Lower bounds from spin-reflection positivity for a C₁₂H₁₂ non-Kekulé diradical with one square in the Pariser–Parr–Pople model

The molecule is C₁₂H₁₂, with the SMILES [CH2]C=C(C=C)C1=CC(C([CH2])=C)=C1. Its 12 carbons, numbered in that order, have one π orbital each, and the 12 bonds are 1–2–3–4–5, 6–7–8–9–10, 3–6, 6–12, 8–12 and 9–11. The Hamiltonian is H = −t Σ hᵢⱼ + U Σ nᵢ↑nᵢ↓ + Σ Vᵢⱼ(nᵢ − 1)(nⱼ − 1), where hᵢⱼ = Σσ (c†ᵢσ cⱼσ + h.c.) hops along a bond. Here t = 2.4 eV and U = 11.26 eV. The geometry is idealized as flat, with bonds of 1.4 Å, regular rings, radial bonds from the rings and 120° angles in the chains; 1–2–3–4, 6–3–4–5, 2–3–6–7 and 7–8–9–11 are trans. The last sum has each pair of atoms once. At r Å apart, Vᵢⱼ is Ohno's form U/√(1 + (Ur/14.4)²) rounded to 0.01 eV, which at the shortest distances gives 7.59 eV at 1.40 Å, 6.11 eV at 1.98 Å and 5.25 eV at 2.425 Å.

E(M) is the lowest energy of this finite lattice model with 12 π electrons and Sᶻ = M, that is, with total spin at least M. We certify these energies and the spin gap.

Bounds are rounded outwards (lower ones down, upper ones up), unless marked ≈. Differences and percentages come from the printed numbers.

Atoms 1, 3, 5, 7, 9 and 12 form one sublattice, against six in the other, and we start from half the difference, M = 0. Exchange particles and holes for the down spins, with a sign on one sublattice. A state becomes a 924×924 matrix W, indexed by the occupations a of six up electrons and b of six down holes. H acts as L(W) = TW + WT + D∘W, where T is the spinless hopping, ∘ multiplies entries, and D(a, b) = ½Σᵢⱼ Vᵢⱼ(aᵢ − bᵢ)(aⱼ − bⱼ) with Vᵢᵢ = 11.26 eV. Moving one electron from atom 1 to 2 costs D = 11.26 − 7.59 = 3.67 eV. The matrix V has no eigenvalue below 1.67 eV, so the cross term −a·Vb is minus a Gram matrix.

Replacing a Hermitian W by |W| can't raise that term and changes no other, so some lowest state has W₀ ⪰ 0 (Lieb). If W ≻ 0 and L(W) ⪰ eW, then E(0) tr(W₀W) = tr(W₀L(W)) ≥ e tr(W₀W). This matrix form of Barta's bound needs only 924×924 factorizations for 853,776 amplitudes. The Hückel levels are ±5.706, ±4.448, ±3.218, ±2.400, ±0.812 and 0 (twice) eV. W = 1 has L(W) = 2T, so the lowest six give e ≈ 2×(−16.584) = −33.168 eV. The best determinant found gives −22.28847 eV and a converged Lanczos vector −23.64209 eV. Errors below are measured from the latter, as shares of the correlation energy between the two, 1.35362 eV.

The matrix exp(−βT) is a projected spin-density-wave state, and multiplying its entries by exp(−gD), a Jastrow factor, keeps it positive (β and g are in 1/eV). With tr W² = 1 and δ = 10⁻⁷ added to the diagonal, the largest e and the Rayleigh quotient bracket E(0) (a dash is below −100):

β | g = 0 | g = 0.02 | g = 0.05 | g = 0.07 | g = 0.1
0.3 | [−36, −21.7] | [−26.4, −21.5] | [−25.6, −20.9] | [−25.9, −20.4] | [−26.4, −19.4]
0.5 | [–, −22.4] | [−71, −22.79] | [−27.3, −22.91] | [−24.7, −22.79] | [−25.3, −22.3]
0.7 | [–, −22.2] | [–, −22.74] | [−40, −23.19] | [−27.5, −23.28] | [−25.4, −23.13]
1.5 | [–, −21.5] | [–, −22.2] | [−66, −23.02] | [−46, −23.30] | [−36, −23.43]
3 | [–, −21.2] | [–, −22.0] | [−97, −22.85] | [–, −23.17] | [–, −23.35]
10 | [–, −21.2] | [–, −21.9] | [–, −22.78] | [–, −23.11] | [–, −23.31]

The best lower bound here, at β = 0.5 and g = 0.07, errs by 78%, and the best upper bound, at β = 1.5 and g = 0.1, by 16%. The latter state's own lower bound is worse than that of W = 1. Lanczos vectors grown from W = 1 needn't be positive, so δ is tuned for their lower bounds.

steps | least eigenvalue of W | δ | E(0) ≥ | error | E(0) ≤ | error
4 | −0.03 | 0.1 | −28.45 | 355% | −19.538 | 303%
8 | −0.007 | 0.03 | −25.03 | 103% | −23.143 | 37%
12 | −0.006 | 0.1 | −27.74 | 303% | −23.535 | 7.9%
16 | −0.004 | 0.1 | −28.05 | 326% | −23.622 | 1.5%
24 | −2×10⁻⁴ | 0.001 | −24.10 | 34% | −23.64174 | 0.026%
32 | −4×10⁻⁵ | 3×10⁻⁴ | −24.15 | 38% | −23.64208 | 0.00074%

After 117 Lanczos steps, W's eigenvalues begin 0.630, 0.621, 0.179, 0.177 and 0.159, and eight of the 924 are below 10⁻⁷. With δ = 10⁻⁹ it proves −23.64210 ≤ E(0) ≤ −23.64209 eV, in 17 s. Other sectors go the same way.

M | size of W | free electrons | E(M) ≥ | E(M) ≤ | E(M) − E(M − 1)
0 | 924 | −33.168 | −23.6421 | −23.6420 | –
1 | 792 | −33.168 | −23.5563 | −23.5562 | [0.0857, 0.0859]
2 | 495 | −31.544 | −22.4269 | −22.4268 | [1.1293, 1.1295]
3 | 220 | −26.744 | −18.9723 | −18.9722 | [3.4545, 3.4547]
4 | 66 | −20.308 | −14.2111 | −14.2110 | [4.7611, 4.7613]
5 | 12 | −11.412 | −7.9436 | −7.9435 | [6.2674, 6.2676]
6 | 1 | 0.000 | 0.0000 | 0.0000 | [7.9435, 7.9436]

So the ground state is a singlet, and the lowest state of higher spin is 0.0857 to 0.0859 eV above it, against 0.000 eV for free electrons.